Cutting a C₂₃H₁₇ anion with four hexagons into fragments: lower bounds in the Hubbard model

The neutral parent is C₂₃H₁₇, with the SMILES C=Cc1cc2c(ccc3ccccc32)cc1[CH]c1ccccc1. Its 23 carbons, numbered in that order, have one π orbital each, and the 26 bonds are 1–2–…–14, 15–16–…–23, 3–16, 5–14, 6–15, 9–14 and 18–23. The Hamiltonian is H = −t Σ hᵢⱼ + U Σ nᵢ↑nᵢ↓, where hᵢⱼ = Σσ (c†ᵢσ cⱼσ + h.c.) hops along a bond. Here t = 1 and U = 4, so energies are in units of t.

We bound E₀, the lowest energy of this finite lattice model with 24 π electrons, using interacting pieces of at most six atoms.

Bounds are rounded outwards (lower ones down, upper ones up). Gaps and percentages come from the printed numbers.

From above, the best determinant found, which breaks spin symmetry with |n↑ − n↓| up to 0.87, gives −8.882 and a matrix-product state of bond dimension 300 gives E₀ ≤ −12.042, with a hopping energy of −25.5. For a lower bound, put xᵢ = nᵢ − 1 and qᵢ = xᵢ²/2. Since Σxᵢ = 1, the on-site terms equal 4Σqᵢ + 2, and any multiple μ(Σxᵢ − 1) can be subtracted. If H is cut into pieces, E₀ is at least the sum of their lowest eigenvalues, each taken over all electron numbers N and spins S (Anderson's bound).

Start with the bonds. Each term is shared equally among those of the 26 pieces that contain it. Here μ = 2.4, which leaves a constant of 4.4. Like pieces share a row.

piece | how many | N, S | energy ≥
−h₁₂ + 4q₁ + 2q₂ − 2.4x₁ − 1.2x₂ | 1 | 3, 1/2 | −1.3050
−h₂₃ + 2q₂ + (4/3)q₃ − 1.2x₂ − 0.8x₃ | 13 | 2, 0 | −1.3498
−h₃,₁₆ + (4/3)(q₃ + q₁₆) − 0.8(x₃ + x₁₆) | 4 | 2, 0 | −1.4416
−h₇₈ + 2(q₇ + q₈) − 1.2(x₇ + x₈) | 8 | 2, 0 | −1.2361

So E₀ ≥ 4.4 − 1.3050 − 13×1.3498 − 4×1.4416 − 8×1.2361 = −30.1076. The pieces' ground states disagree: ⟨q₂⟩ is 0.158 in {2, 3} but 0.225 in {1, 2} (the symmetry-averaged trial state has 0.105). Moving a little of a term to the piece where it contributes the higher energy raises the sum.

The next table tunes the shares, then adds a free-electron piece that spans the whole graph (its minimum is −Σ|one-electron levels|), and then lets overlapping pieces trade terms Sᵢ·Sⱼ, xᵢxⱼ and longer hops that cancel in the sum. Each entry has its own tuned μ. A piece that lies inside a larger one is dropped. A linking piece is a bond that those rings miss, with its neighbours if that makes at most six.

pieces | how many | atoms in each | equal | tuned | free piece | trades | gap/hopping energy | seconds
bonds | 26 | 2 | −30.11 | −29.80 | −22.25 | −22.25 | 40% | 2.4
stars (an atom and its neighbours) | 22 | 3–4 | −17.40 | −15.50 | −15.50 | −15.35 | 13% | 3.5
connected triples | 36 | 3 | −19.46 | −17.96 | −17.44 | −17.17 | 20% | 8.5
hexagons with linking pieces | 7 | 5–6 | −15.72 | −14.91 | −14.72 | −14.45 | 9.4% | 12
connected sets of four | 57 | 4 | −19.09 | −15.02 | −15.02 | −14.51 | 9.7% | 69
bonds with all their neighbours | 25 | 4–6 | −17.04 | −14.48 | −14.48 | −13.94 | 7.4% | 48

For the bonds with all their neighbours, the three steps remove 51%, 0% and 11% of the equal shares' gap.

Here is a whole certificate on the hexagons with linking pieces, with the shares from the column “free piece” rounded. Here μ = 1.1, which leaves a constant of 3.1. A piece's slack is its mean in the trial state less its bound.

piece | copies | N, S | energy ≥ | slack
−(h₁₂ + h₂₃) − 0.4h₃₄ − 0.3h₃,₁₆ + 4(q₁ + q₂) + 2.7q₃ + 0.7q₄ + 0.3q₁₆ − 1.1(x₁ + x₂) − 0.6x₃ − 0.2x₄ − 0.1x₁₆ | 1 | 6, 0 | −1.752 | 0.197
−0.5(h₃₄ + h₅₆) − 0.2h₃,₁₆ − 0.7h₄₅ − 0.8h₆,₁₅ − 0.6h₁₅,₁₆ + q₃ + 3.3q₄ + 2.7q₅ + 2.4q₆ + 3.5q₁₅ + 0.8q₁₆ − 0.4(x₃ + x₅) − 0.9x₄ − 0.3(x₆ + x₁₆) − x₁₅ | 1 | 6, 0 | −2.065 | 0.501
−0.5h₃,₁₆ − 0.4h₁₅,₁₆ − 0.7h₁₆,₁₇ − 0.2h₁₇,₁₈ + 0.3q₃ + 0.5q₁₅ + 2.6q₁₆ + 1.9q₁₇ + 0.2q₁₈ − 0.1(x₃ + x₁₅ + x₁₈) − 0.5(x₁₆ + x₁₇) | 1 | 5, 1/2 | −1.219 | 0.213
−0.3h₅₆ − 0.4(h₅,₁₄ + h₉,₁₄) − 0.8(h₆₇ + h₈₉) − h₇₈ + 1.3q₅ + 1.6q₆ + 4(q₇ + q₈) + 2.2(q₉ + q₁₄) − 0.7x₅ − 0.8x₆ − 1.1(x₇ + x₈) − 0.5(x₉ + x₁₄) | 1 | 7, 1/2 | −2.365 | 0.670
−0.8h₉,₁₀ − 0.3h₉,₁₄ − (h₁₀,₁₁ + h₁₁,₁₂ + h₁₂,₁₃) − 0.7h₁₃,₁₄ + 1.8(q₉ + q₁₄) + 4(q₁₀ + q₁₁ + q₁₂ + q₁₃) − 0.6(x₉ + x₁₄) − 1.1(x₁₀ + x₁₁ + x₁₂ + x₁₃) | 1 | 7, 1/2 | −2.969 | 0.274
−0.3h₁₆,₁₇ − 0.8h₁₇,₁₈ − 0.4(h₁₈,₁₉ + h₁₈,₂₃) + 0.3q₁₆ + 2.1q₁₇ + 2.6q₁₈ + 0.4(q₁₉ + q₂₃) − 0.2x₁₆ − 0.6x₁₇ − 0.4x₁₈ − 0.1(x₁₉ + x₂₃) | 1 | 6, 1 | −1.320 | 0.223
−0.6(h₁₈,₁₉ + h₁₈,₂₃) − (h₁₉,₂₀ + h₂₀,₂₁ + h₂₁,₂₂ + h₂₂,₂₃) + 1.2q₁₈ + 3.6(q₁₉ + q₂₃) + 4(q₂₀ + q₂₁ + q₂₂) − 0.6x₁₈ − (x₁₉ + x₂₃) − 1.1(x₂₀ + x₂₁ + x₂₂) | 1 | 7, 1/2 | −3.264 | 0.081
−0.1h₃₄ − 0.3(h₄₅ + h₉,₁₄ + h₁₃,₁₄) − 0.2(h₅₆ + h₆₇ + h₆,₁₅ + h₈₉ + h₉,₁₀) − 0.6h₅,₁₄ | 1 | free | −3.048 | 0.699

So E₀ ≥ 3.1 − 1.752 − 2.065 − 1.219 − 2.365 − 2.969 − 1.320 − 3.264 − 3.048 = −14.902. The slacks add up to 2.858, which is this certificate's gap up to rounding, and 24% of that lies in the free piece. The best entry in the table of all the cuts gives −13.94 ≤ E₀ ≤ −12.042.